Boundary terms in a cluster bound for the t–J model on a chain with triangles and five sites per cell at n = 2/5

Spin-½ electrons move on an infinite one-dimensional lattice with sites A, B, C, D and E in each cell, and the operators c are projected so that no site is doubly occupied. Each cell's bonds, with the far end's cell offset in brackets, are of four types:
  α: A–B, A–C
  β: A–D, D–A(1)
  γ: A–E
  δ: B–D, D–C(1)
Coordination numbers are 5 for A, 2 for B and C, 4 for D, and 1 for E.

  H = Σ_bonds [−t T_ij + J(S_i·S_j − (1/4) n_i n_j)],

with T_ij = Σ_σ (c†_iσ c_jσ + h.c.), n_i = n_i↑ + n_i↓ and S_i the spin at i. Here t = 1 and J = 1. There are n = 2/5 electrons per site, or 2 per cell, and e is the ground-state energy per site.

Take the cluster A0 B0 D0 E0 A1 C1, with sites numbered 1 to 6 in that order. Sites are named by position, so B1 is site B of cell 1. Which equalities between the means of equivalent operators raise its lower bound on e most, starting from equal weights?

Bounds are rounded outwards (lower ones down, upper ones up). Gaps and percentages come from the printed numbers.

Averaging a ground state over the lattice's symmetries keeps its energy and gives equivalent terms equal means. The equivalent sites are B ~ C. So if a cluster operator h has the same total coefficient, for each type of term, as one cell of H − μ Σ n_i, then 5e − 2μ = ⟨h⟩, which is at least the lowest level λ of h over all sectors of particle number and Sᶻ. Each bound has its own best μ, and a cluster's means refer to a mixture of the lowest states of h with the right density. The cluster has the bonds α 12 56, β 13 35, γ 14, δ 23 36. Equal weights give
  h = −(T_12 + T_13 + T_14 + T_23 + T_35 + T_36 + T_56) + (S_1·S_2 + S_1·S_3 + S_1·S_4 + S_2·S_3 + S_3·S_5 + S_3·S_6 + S_5·S_6) − 0.25(n_1 n_2 + n_1 n_3 + n_1 n_4 + n_2 n_3 + n_3 n_5 + n_3 n_6 + n_5 n_6) − μ[0.5(n_1 + n_5) + (n_2 + n_3 + n_4 + n_6)],
and e ≥ −0.98120 at μ ≈ −0.95. The largest sector has 90 states. Some of the means that should agree are (uncertified)
  T_12 0.621, T_56 0.680;
  S_1·S_2 −0.092, S_5·S_6 −0.076;
  n_1 n_2 0.128, n_5 n_6 0.101;
  T_13 0.510, T_35 0.564;
  n_1 n_3 0.257, n_3 n_5 0.216;
  T_23 0.573, T_36 0.558;
  n_2 n_3 0.131, n_3 n_6 0.152;
  n_1 0.559, n_5 0.506;
  n_2 0.360, n_6 0.387.

Upper bounds come from trial states. Uncorrelated sites, filled at random, have energy −0.056. A Fermi sea with one fixed spin direction on each site (a net spin of 0.20 per site) gives e ≤ −0.66919. Matrix-product states of bond dimension 16, 40 and 100 give e ≤ −0.88462, −0.88734 and −0.88766. A gap is the distance from a lower bound to −0.88766, relative to the energy −0.056 + 0.88766 = 0.83166 gained over the uncorrelated sites.

If operators F and G are equivalent in the lattice, a multiple of F − G may be added to h, and the best one forces ⟨F⟩ = ⟨G⟩. We write S_ij = ½ c†_i σ c_j + h.c. (σ being the Pauli matrices). For the five types of operator whose means disagree most, among simple ones on up to three orbitals, imposing just the most violated relation gives
  n_1 T_56 − n_5 T_12, with mean 0.065: e ≥ −0.97989;
  T_25 − T_16, with mean 0.063: e ≥ −0.98073;
  T_56 − T_12, with mean 0.059: e ≥ −0.98044;
  n_1 T_25 − n_5 T_16, with mean 0.057: e ≥ −0.98056;
  n_1 T_35 − n_5 T_13, with mean 0.055: e ≥ −0.98010.
Each step below makes such trials and keeps the best, reoptimizing all coefficients. An arrow is a translation, and ~ another symmetry.
step | F | G | their sites | ⟨F⟩, ⟨G⟩ before | both after | lower bound | its rise as a share of the starting gap
1 | n_1 T_56 | n_5 T_12 | A0 A1 C1 ~ A1 A0 B0 | 0.370, 0.305 | 0.341 | −0.97989 | 1.4%
2 | T_35 | T_13 | D0 A1 ~ A0 D0 | 0.568, 0.508 | 0.537 | −0.97905 | 0.9%
3 | T_56 | T_12 | A1 C1 ~ A0 B0 | 0.670, 0.641 | 0.653 | −0.97873 | 0.3%
4 | n_1 T_25 | n_5 T_16 | A0 B0 A1 ~ A1 A0 C1 | 0.154, 0.119 | 0.136 | −0.97848 | 0.3%
5 | S_5·S_23 | S_1·S_36 | A1 B0 D0 ~ A0 D0 C1 | −0.119, −0.137 | −0.129 | −0.97817 | 0.3%
6 | n_2 T_13 | n_6 T_35 | B0 A0 D0 ~ C1 D0 A1 | 0.214, 0.188 | 0.202 | −0.97793 | 0.3%
7 | n_5 n_6 | n_1 n_2 | A1 C1 ~ A0 B0 | 0.121, 0.113 | 0.117 | −0.97772 | 0.2%
8 | S_5·S_16 | S_1·S_25 | A1 A0 C1 ~ A0 B0 A1 | −0.077, −0.088 | −0.083 | −0.97755 | 0.2%
9 | n_5 | n_1 | A1 → A0 | 0.539, 0.532 | 0.534 | −0.97738 | 0.2%

At step 3 the largest mismatch, 0.033 between T_25 and T_16, would have gained 0.00013, against 0.00032 for the one kept. Steps 1, 4, 5, 6 and 8 bring in operators that h did not contain. Rounded to three decimals, the final certificate, at μ = −0.949, adds to h
  0.197(n_1 T_56 − n_5 T_12) + 0.339(T_35 − T_13) + 0.271(T_56 − T_12) + 0.192(n_1 T_25 − n_5 T_16) + 0.357(S_5·S_23 − S_1·S_36) + 0.21(n_2 T_13 − n_6 T_35) + 0.117(n_5 n_6 − n_1 n_2) + 0.254(S_5·S_16 − S_1·S_25) + 0.248(n_5 − n_1).
With 0, 1, 2, … electrons the lowest levels are about 0.00, −2.10, −2.989, −2.989, −2.59, −1.40, 0.74. The proved minimum gives e ≥ [−2.98913 − 0.949 × 2]/5 ≥ −0.97743. A separate certificate, not shown, has less rounded coefficients, and its own minimum over all particle numbers gives −0.97738.

Optimizing the weights of H's terms imposes 11 relations and gives −0.97814. Whole families add to that:
family | more relations | lower bound | share of that gap closed
+ S_k·S_ij | 14 | −0.97709 | 1.2%
+ n_k T_ij | 14 | −0.97728 | 1.0%
+ n_k S_i·S_j | 14 | −0.97741 | 0.8%
+ n_k n_i n_j | 4 | −0.97775 | 0.4%
+ S_i·S_j | 1 | −0.97790 | 0.3%
+ the families on up to two orbitals together | 3 | −0.97787 | 0.3%
+ the families on up to three orbitals together | 49 | −0.97708 | 1.2%
The single families' largest mismatches at the optimized weights are S_5·S_26 −0.093 against S_1·S_26 −0.103; n_1 T_25 0.143 against n_5 T_16 0.127; n_5 S_1·S_3 −0.046 against n_1 S_3·S_5 −0.048; n_2 n_5 n_6 0.027 against n_1 n_2 n_6 0.025; S_2·S_5 −0.025 against S_1·S_6 −0.030.
The families T_ij and n_i n_j, with two relations in all, gain next to nothing alone and have no row. The last row took 0.2 s from a warm start, and the nine chosen relations reach 93% of its gain over their starting point.

The gap 0.08942 of the best bound splits among the terms of H by the difference of their uncertified means:
term | coefficient per site | mean in the bound | in the best trial state | part of the gap
T_ij on α bonds | −0.4 | 0.653 | 0.558 | 0.038
S_i·S_j on α bonds | 0.4 | −0.085 | −0.095 | −0.004
n_i n_j on α bonds | −0.1 | 0.116 | 0.158 | −0.004
T_ij on β bonds | −0.4 | 0.539 | 0.433 | 0.042
S_i·S_j on β bonds | 0.4 | −0.126 | −0.091 | 0.014
n_i n_j on β bonds | −0.1 | 0.238 | 0.264 | −0.003
S_i·S_j on δ bonds | 0.4 | −0.081 | −0.066 | 0.006
Five smaller terms, not listed, make up −0.0005.

Result: −0.97708 ≤ e ≤ −0.88766, a gap of 11%. The lower bound comes from adding the families on up to three orbitals together, by a separate certificate that is not shown. The best mean-field energy found, −0.66919, is too high by 0.21847 to 0.30789.